Ground-state bootstrap of a loop of three Josephson junctions

Superconducting islands 1 and 2 and the ground, 0, are joined by the junctions 1–0 (two pairs at a time), 1–2 (two pairs at a time, flux phase π/2) and 2–0. A junction of the default area, 1, has capacitance C and Josephson energy 1, in units of e²/2C. A further capacitance 0.5C joins 1–2. H = 4nᵀc⁻¹n + V, where c is the capacitance matrix in units of C, nⱼ = −i ∂/∂φⱼ counts Cooper pairs, with no cut-off, and
  V = −cos φ₂ − cos 2φ₁ + sin(2φ₁ − 2φ₂).
Bound the ground energy E₀ on both sides.

Bounds are rounded outwards (lower ones down, upper ones up). Gaps and growth factors come from the printed numbers.

Here c = [2.5, −1.5; −1.5, 2.5], so the charging energy is 2.5n₁² + 3n₁n₂ + 2.5n₂². The ground state is invariant under φ₁ → φ₁ + π. For an angle θ, write i[H, θ] = 2κm with [θ, m] = i, and V′ = i[m, V]. The stationarity of m sin tθ is the recursion 2κt⟨m cos tθ m⟩ = ⟨V′ sin tθ⟩ − ½κt³⟨cos tθ⟩. For instance, at t = 1:
  θ = 2φ₁: κ = 10, m = 0.5n₁ + 0.3n₂, V′ = 0.3 sin φ₂ + sin 2φ₁ + 0.4 cos(2φ₁ − 2φ₂)
    ⟨m cos θ m⟩ = (10 − 100⟨cos 2φ₁⟩ + 4⟨sin 2φ₂⟩ − 3⟨cos(2φ₁ + φ₂)⟩ + 3⟨cos(2φ₁ − φ₂)⟩ − 10⟨cos 4φ₁⟩ + 4⟨sin(4φ₁ − 2φ₂)⟩)/400
  θ = 2φ₁ − 2φ₂: κ = 8, m = 0.25n₁ − 0.25n₂, V′ = −0.25 sin φ₂ + 0.5 sin 2φ₁ + cos(2φ₁ − 2φ₂)
    ⟨m cos θ m⟩ = (2⟨cos 2φ₂⟩ + ⟨cos(2φ₁ − φ₂)⟩ − 32⟨cos(2φ₁ − 2φ₂)⟩ − ⟨cos(2φ₁ − 3φ₂)⟩ − 2⟨cos(4φ₁ − 2φ₂)⟩ + 4⟨sin(4φ₁ − 4φ₂)⟩)/128
  θ = φ₂: κ = 2.5, m = 0.6n₁ + n₂, V′ = sin φ₂ + 1.2 sin 2φ₁ − 0.8 cos(2φ₁ − 2φ₂)
    ⟨m cos θ m⟩ = 0.1 − 0.25⟨cos φ₂⟩ − 0.1⟨cos 2φ₂⟩ − 0.12⟨cos(2φ₁ + φ₂)⟩ + 0.12⟨cos(2φ₁ − φ₂)⟩ − 0.08⟨sin(2φ₁ − φ₂)⟩ + 0.08⟨sin(2φ₁ − 3φ₂)⟩

For a real periodic F, H is the local energy ε = (H exp F)/exp F plus a positive form in the operators ∂ⱼ − ∂ⱼF. Take
  F = 0.29 cos φ₂ + 0.09 cos 2φ₁ − 0.12 sin(2φ₁ − 2φ₂)
  ∂₁F = −0.18 sin 2φ₁ − 0.24 cos(2φ₁ − 2φ₂)
  ∂₂F = −0.29 sin φ₂ + 0.24 cos(2φ₁ − 2φ₂)
  ε = −0.203225 − 0.275 cos φ₂ − 0.1 cos 2φ₁ + 0.105125 cos 2φ₂ − 0.0432 sin 2φ₂ + 0.0783 cos(2φ₁ + φ₂) − 0.0783 cos(2φ₁ − φ₂) + 0.0696 sin(2φ₁ − φ₂) + 0.0405 cos 4φ₁ + 0.04 sin(2φ₁ − 2φ₂) − 0.0696 sin(2φ₁ − 3φ₂) − 0.0432 sin(4φ₁ − 2φ₂) − 0.0576 cos(4φ₁ − 4φ₂)
A sum of squares proves ε ≥ −0.63, so E₀ ≥ −0.63.

At level L, an operator O combines products of up to L of V's exponentials, and of up to L − 1 with one nⱼ. Every state has ⟨O†O⟩ ≥ 0, and the ground state is stationary and has ⟨O†[H, O]⟩ ≥ 0 too. The least and greatest ⟨H⟩ that they allow bound E₀, by exactly checked semidefinite duals. The gap is from the lower bound to the best trial energy, relative to the energy gained from V, −E₀ ≈ 0.302.

L | operators | lower, from ⟨O†O⟩ alone | lower | upper | gap | seconds
1 | 9 | −0.513 | −0.359 | none | 0.19 | 0.07
2 | 35 | −0.3052 | −0.30229 | 2.518 | 6.6×10⁻⁴ | 2

Trial states give E₀ ≤ −0.238 (a product state) and E₀ ≤ −0.30209 (all |nⱼ| ≤ 15). With constraints left out at level 2:

restriction | lower | distance from the best trial energy grows by
only multiples of one term's angle | −0.3050 | ×15
⟨O†[H, O]⟩ ≥ 0 only at level 1, stationarity kept | −0.3042 | ×11
no product of two exponentials | −0.3100 | ×40
no new operator uses 2φ₁ | −0.3083 | ×31
no new operator uses φ₂ | −0.3075 | ×27

The constraints bound other means too. The last two columns are uncertified.

mean of | certified at level 2, with ⟨H⟩ ≤ the trial energy | an optimum of ⟨O†O⟩ ≥ 0 at level 1 | product state
cos 2φ₁ | [0.1011, 0.1039] | 0.22 | 0.10
sin(2φ₁ − 2φ₂) | [−0.1276, −0.1244] | −0.24 | −0.0014
cos φ₂ | [0.3563, 0.3644] | 0.44 | 0.35
n₁² | [0.0526, 0.0551] | 0.10 | 0.020
n₁n₂ | [−0.0331, −0.0314] | −0.059 | 0 within 10⁻⁴
cos(2φ₁ − 2φ₂) | [0.0091, 0.0109] | −0.0010 | 0.0050
n₂² | [0.0978, 0.1016] | 0.12 | 0.067

Second-order perturbation theory gives −0.3125, which is provably too low.